Particular solutions in a convex pentagon

The vertices are A(0, 0), B(1, 0), C(4, 1), D(3, 2) and E(1, 2), anticlockwise. Enclose the lowest eigenvalues of the continuum −∇² with hard walls.

Bounds are rounded outwards (lower ones down, upper ones up), and the relative error ε is rounded up.

In polar coordinates about a corner, with θ = 0 on the next side and continuous across the polygon, write [ν] = J_ν(2.21r) sin νθ. If ν is a multiple of 180°/angle, this vanishes on both adjacent sides. The sum u of the terms below solves −∇²u = 2.21²u exactly, and is fitted to be small on the walls. Every fit starts from an accurate finite-element estimate of the level.

corner | angle | terms | r, θ at (1.8, 1.2) | value there
A | 63.43° | −0.35[2.838] | 2.163, 33.7° | −0.131
B | 161.57° | 0.22[1.114] − 0.73[2.228] − 0.66[3.342] − 0.38[4.456] | 1.442, 37.9° | −0.446
C | 63.43° | 0.91[2.838] | 2.209, 39.8° | 0.299
D | 135° | 0.79[4/3] + 0.16[8/3] + 0.03[4] | 1.442, 33.7° | 0.290
E | 116.57° | 2.06[1.544] + 0.04[3.088] + 0.62[4.633] | 1.131, 71.6° | 0.991

side | u at its midpoint, corner by corner | proved bound on its size along the side
AB | −0.0321 − 0.1138 + 0.1447 = −0.0012 | 0.013
BC | −0.0311 + 0.2151 − 0.1871 = −0.0031 | 0.014
CD | 0.0795 − 0.0779 − 0.0051 = −0.0035 | 0.012
DE | 0.0059 − 0.2534 + 0.2487 = 0.0012 | 0.012
EA | 0.3234 − 0.2115 − 0.1150 = −0.0031 | 0.0055

On the disc of radius 0.8 about (1.8, 1.2), the angular mean of u is 1.003 J₀(2.21r), whose square integrates to 1.003²π×0.8²(J₀² + J₁²), with J₀ = 0.359 and J₁ = 0.581 at the rim. So ‖u‖ ≥ 0.971. Then ε = (wall maximum)√area/‖u‖ ≤ 0.014√5/0.971 ≤ 0.033, and Moler–Payne puts a level between 2.21²/(1 ± ε), in [4.72, 5.06]. It is λ₁, since finite elements prove λ₂ ≥ 8.48. Longer sums, with the wavenumber refitted, give:

terms | relative error ε | lower | upper | time
16 | 0.019 | 4.78 | 4.97 | 0.2 s
24 | 0.0031 | 4.859 | 4.891 | 0.2 s
32 | 0.00031 | 4.8734 | 4.8765 | 0.3 s
40 | 2.6×10⁻⁵ | 4.87480 | 4.87507 | 0.3 s
48 | 1.2×10⁻⁶ | 4.874930 | 4.874943 | 0.4 s

With one corner left out and all 32 terms placed at the others, ε is 0.019 without D (ν = 4/3), 0.013 without B (ν = 1.114), 0.013 without E (ν = 1.544), 0.00040 without A (ν = 2.838) and 0.00028 without C (ν = 2.838).

Higher levels are enclosed in the same way, and numbered by finite-element bounds on their neighbours.

level | the one before ≤ | the next ≥ | ε, 48 terms | enclosure
2 | 4.88 | 12.9 | 2.6×10⁻⁶ | 8.553825 to 8.553870
3 | 8.56 | 15.6 | 9.6×10⁻⁶ | 13.07556 to 13.07582
4 | 13.1 | 18.5 | 1.7×10⁻⁵ | 15.85662 to 15.85717